Confining the equilibrium size of ¹Ag in two electrons on charges 1/2, 1, 1/2 and 1 (60° rhombus)

Two electrons move in the continuum around fixed point charges: X(1), X(2), X(3) and X(4) go round a rhombus of side R, whose angle at X(1) is 60°. In atomic units Ĥ = h₁ + h₂ + 1/r₁₂ + C/R, with h = −∇²/2 − (1/2)/r_X(1) − 1/r_X(2) − (1/2)/r_X(3) − 1/r_X(4). Here C/R is the centres' exact repulsion, so C is 4·(1/2)/1 + 1/1 + (1/4)/1.732 ≈ 3.144. The point group is D2h, with X(1) at (0.87, 0, 0)R, X(2) at (0, 0.50, 0)R, X(3) at (−0.87, 0, 0)R and X(4) at (0, −0.50, 0)R. E(R) is the lowest level in ¹Ag (totally symmetric). Where is its minimum, with the shape held fixed?

Bounds are rounded outwards (lower ones down, upper ones up), C is rounded down in the bound for small R, and each chord's constant term comes from its rounded slope. Gaps and percentages come from the printed numbers, and the gaps are rounded up.

At each size, h is replaced by certified lower bounds on its levels, and 1/r₁₂ by the smaller (Q r₁₂ Q)⁻¹ on a set Q of orbital pairs. That is Bazley's lower bound on E, and it also gives a ρ below the next level. A normalized ψ of K correlated Gaussians gives the upper bound λ, with residual r = (Ĥ − λ)ψ. For a shift c that makes Ĥ + c positive, (Ĥ − E)(Ĥ − ρ)/(Ĥ + c) ≥ 0. This weighted form of Temple's inequality puts E within the gap μ(ρ + c)/(ρ − λ) of λ, for a certified μ ≥ ⟨r|(Ĥ + c)⁻¹|r⟩, rounded up far enough to cover the rounding of λ. An uncertified scan with a small basis locates the well and guides the choice of sizes. At R = 1.9, where ρ = −0.389 and c = 3.446:

K | λ | weighted gap
8 | −1.0979 | 0.00801·3.057/0.7089 ≤ 0.0346
16 | −1.10058 | 0.00174·3.057/0.71158 ≤ 0.00748
32 | −1.10118 | 0.000265·3.057/0.71218 ≤ 0.00114
64 | −1.101269 | 2.88×10⁻⁵·3.057/0.712269 ≤ 0.000124
128 | −1.1012789 | 2.73×10⁻⁶·3.057/0.7122789 ≤ 0.0000118
256 | −1.10127976 | 4.20×10⁻⁷·3.057/0.71227976 ≤ 0.00000181

The well's lowest upper bound is U = −1.10127976, at R = 1.9. Other sizes, each with its own c, can do with fewer Gaussians where they lie well above that:

R | Bazley | ρ | K | λ | weighted gap | best lower bound L | seconds
1.1 | −0.9304 | 0.144 | 16 | −0.89326 | 0.00129·4.686/1.03726 ≤ 0.00583 | −0.89909 | 5.8
1.65 | −1.1189 | −0.300 | 32 | −1.091172 | 0.000217·3.295/0.791172 ≤ 0.000904 | −1.092076 | 8.5
1.83 | −1.1209 | −0.365 | 128 | −1.1006544 | 2.65×10⁻⁶·3.017/0.7356544 ≤ 0.0000109 | −1.1006653 | 34
1.88 | −1.1242 | −0.383 | 256 | −1.10123852 | 3.66×10⁻⁷·3.045/0.71823852 ≤ 0.00000156 | −1.10124008 | 130
1.8925 | −1.1240 | −0.386 | 256 | −1.10127643 | 2.89×10⁻⁷·3.053/0.71527643 ≤ 0.00000124 | −1.10127767 | 140
1.9 | −1.1238 | −0.389 | 256 | −1.10127976 | 4.20×10⁻⁷·3.057/0.71227976 ≤ 0.00000181 | −1.10128157 | 120
1.9035 | −1.1241 | −0.390 | 256 | −1.10127653 | 3.11×10⁻⁷·3.059/0.71127653 ≤ 0.00000134 | −1.10127787 | 130
1.915 | −1.1237 | −0.393 | 256 | −1.10124449 | 3.48×10⁻⁷·3.066/0.70824449 ≤ 0.00000151 | −1.10124600 | 130
1.96 | −1.1226 | −0.405 | 128 | −1.1008226 | 2.83×10⁻⁶·2.891/0.6958226 ≤ 0.0000118 | −1.1008344 | 36
2.13 | −1.1129 | −0.444 | 64 | −1.095806 | 3.00×10⁻⁵·2.78/0.651806 ≤ 0.000128 | −1.095934 | 14
2.8 | −1.0652 | −0.582 | 32 | −1.05385 | 0.000288·2.516/0.47185 ≤ 0.00154 | −1.05539 | 8.7
4.7 | −0.9835 | −0.724 | 8 | −0.9789 | 0.00392·2.467/0.2549 ≤ 0.0380 | −0.9835 | 6.3
8.5 | −0.9839 | −0.671 | 8 | −0.98299 | 0.000698·2.78/0.31199 ≤ 0.00622 | −0.9839 | 6.5
15 | −0.9912 | −0.655 | 8 | −0.99013 | 0.000655·2.956/0.33513 ≤ 0.00578 | −0.9912 | 5.9
26 | −0.9950 | −0.641 | 8 | −0.99418 | 0.000654·3.059/0.35318 ≤ 0.00567 | −0.9950 | 5.7
45 | −0.9978 | −0.630 | 8 | −0.99652 | 0.000654·3.121/0.36652 ≤ 0.00557 | −0.9978 | 5.2

Scaling lengths by R turns R²Ĥ into a kinetic energy plus R times a fixed potential, so R²E is concave and lies above its chords. Between sizes a and b, R²(E − U) is therefore at least its own chord less |U|(R − a)(b − R). Give each size with L > U the reach w = R√((L − U)/|U|), rounded down. By Cauchy–Schwarz, E stays above U between two sizes whose reaches add up to more than the step between them:

R | L − U | w | w + next w, against the step
1.1 | 0.20218976 | 0.471 | 0.621 > 0.55
1.65 | 0.00920376 | 0.15 | 0.1932 > 0.18
1.83 | 0.00061446 | 0.0432 | 0.0544 > 0.05
1.88 | 0.00003968 | 0.0112 | 0.0138 > 0.0125
1.8925 | 0.00000209 | 0.0026 | —
1.9 | −0.00000181 | no reach | —
1.9035 | 0.00000189 | 0.00249 | 0.01309 > 0.0115
1.915 | 0.00003376 | 0.0106 | 0.05 > 0.045
1.96 | 0.00044536 | 0.0394 | 0.1874 > 0.17
2.13 | 0.00534576 | 0.148 | 0.719 > 0.67
2.8 | 0.04588976 | 0.571 | 2.101 > 1.9
4.7 | 0.11777976 | 1.53 | 4.3 > 3.8
8.5 | 0.11737976 | 2.77 | 7.51 > 6.5
15 | 0.11007976 | 4.74 | 12.81 > 11
26 | 0.10627976 | 8.07 | 21.77 > 19
45 | 0.10347976 | 13.7 | —

For small R, uniting the centres and dropping the electrons' repulsion (1s², charge 3) gives E ≥ −9 + 3.1443/R, which is at least 1.48 up to R = 0.3. Its reach there is 0.459, and 0.93 > 0.8 joins it to R = 1.1. For large R, the lowest level of h is above −0.5446 at R = 45 and never falls on stretching (Lieb and Simon), so from there on E ≥ −1.0892 > U. Over all R, then, E is lowest between R = 1.8925 and 1.9035 (±0.29%). The chords there, rounded down to R²E ≥ 3.96347179 − 4.17847277R and 3.97567232 − 4.18489410R, keep E above −1.1012842 and −1.1012816, so that minimum is in [−1.1012842, −1.10127976]. E is at least −0.9835 at R = 4.7 and down to −0.99652 or less at 45, so a barrier separates the well from the latter size. Scaling a trial function of kinetic energy T from its own size a gives E(R) ≤ T(a/R)² + (λ − T)(a/R). That is weakest between R = 4.7 and 8.5, where T = 0.9409 and 0.9989, and keeps E below −0.891 all the way. So the barrier is between 0.11777976 and 0.2102842 high. The minimum is between 0.10127976 and 0.1012842 below separated centres with one 1s electron on a charge 1 and one 1s electron on another charge 1 (−1/2 − 1/2 = −1), a depth known to ±0.0022%. Other ways of breaking up, or of changing shape, may lie lower. Bazley's bounds alone first exceed U at R = 1.1 and 2.8, going outwards.